An electron in a fourfold-symmetric island with 10 facets

In nm, the crystal is cut out by z ≥ 0, x ≤ 2, z ≤ 2 and x + y + z ≤ 3, with their images under x → −x, y → −y and x ↔ y. Bound the lowest eigenvalue λ of the continuum −∇² with hard walls, and the confinement energy 38.1λ/m meV for an effective mass of m = 0.1 electron masses.

Bounds are rounded outwards (lower ones down, upper ones up). Gaps, percentages and energies in meV come from the printed bounds.

facet | copies | corners | area | distance from (0, 0, 1) | copies×area/distance
z = 0 | 1 | (−2, −1, 0), (−1, −2, 0), (1, −2, 0), (2, −1, 0), (2, 1, 0), (1, 2, 0), (−1, 2, 0), (−2, 1, 0) | 14 | 1 | 14
x = 2 | 4 | (2, −1, 0), (2, 1, 0), (2, 0, 1) | 1 | 2 | 2
z = 2 | 1 | (0, −1, 2), (1, 0, 2), (0, 1, 2), (−1, 0, 2) | 2 | 1 | 2
x + y + z = 3 | 4 | (2, 1, 0), (1, 2, 0), (0, 2, 1), (0, 1, 2), (1, 0, 2), (2, 0, 1) | 3√3 | 2√3/3 | 18

The volume is 14/3 + 8/3 + 2/3 + 8 = 16, and a ball of that volume has a lower level (Faber–Krahn), so λ ≥ 4.039. A trial state that is constant on scaled copies of the surface gives λ ≤ π²Σ(area/distance)/(3×volume) ≈ π²×36.000/(3×16.000), at most 7.403.

The section at height z has the area S = 14 − 4z − 2z² for 0 ≤ z ≤ 1 and 18 − 12z + 2z² for 1 ≤ z ≤ 2. By Faber–Krahn in the plane it costs at least V = (2.4048255…)²π/S, so the lowest level of −f″ + Vf is a lower bound. With each slab's least V, integrate −f″ + Vf = 4.79f downwards from f(2) = 0:

down to z | largest S | V ≥ | −f′/f
1.9 | 2.420 | 7.50 | 10.1
1.8 | 2.880 | 6.30 | 5.11
1.7 | 3.380 | 5.37 | 3.42
1.6 | 3.920 | 4.63 | 2.54
1.5 | 4.500 | 4.03 | 1.96
1.4 | 5.120 | 3.54 | 1.53
1.3 | 5.780 | 3.14 | 1.19
1.2 | 6.480 | 2.80 | 0.880
1.1 | 7.220 | 2.51 | 0.597
1 | 8.000 | 2.27 | 0.324
0.9 | 8.780 | 2.06 | 0.047
0.8 | 9.520 | 1.90 | −0.244
0.7 | 10.22 | 1.77 | −0.563
0.6 | 10.88 | 1.66 | −0.932
0.5 | 11.50 | 1.57 | −1.39
0.4 | 12.08 | 1.50 | −2.00
0.3 | 12.62 | 1.43 | −2.94
0.2 | 13.12 | 1.38 | −4.67
0.1 | 13.58 | 1.33 | −9.51
0 | 14.00 | 1.29 | −263

With no node, λ ≥ 4.79. Among states even under x → −x and y → −y, Liu's Crouzeix–Raviart bound (11012 faces) puts the first two levels above 4.94 and 10.1. Given the second, Lehmann–Goerisch turns each Ritz upper bound into a lower one, here with polynomials on 38 tetrahedra:

degree | functions | lower | upper | gap/upper | time
2 | 53 | 5.19 | 5.69 | 8.8% | 20 ms
3 | 176 | 5.437 | 5.449 | 0.22% | 30 ms
4 | 414 | 5.4428 | 5.4449 | 0.039% | 60 ms
6 | 1387 | 5.44392 | 5.44416 | 0.0044% | 0.3 s

With 5.44392 ≤ λ ≤ 5.44416, the energy is 2074.13 to 2074.23 meV, of which Faber–Krahn proves 74% and the slices 88%. The lowest level that is odd under x → −x lies in [9.3004, 9.3084], by the same method, so it is 1469.2 to 1472.4 meV higher.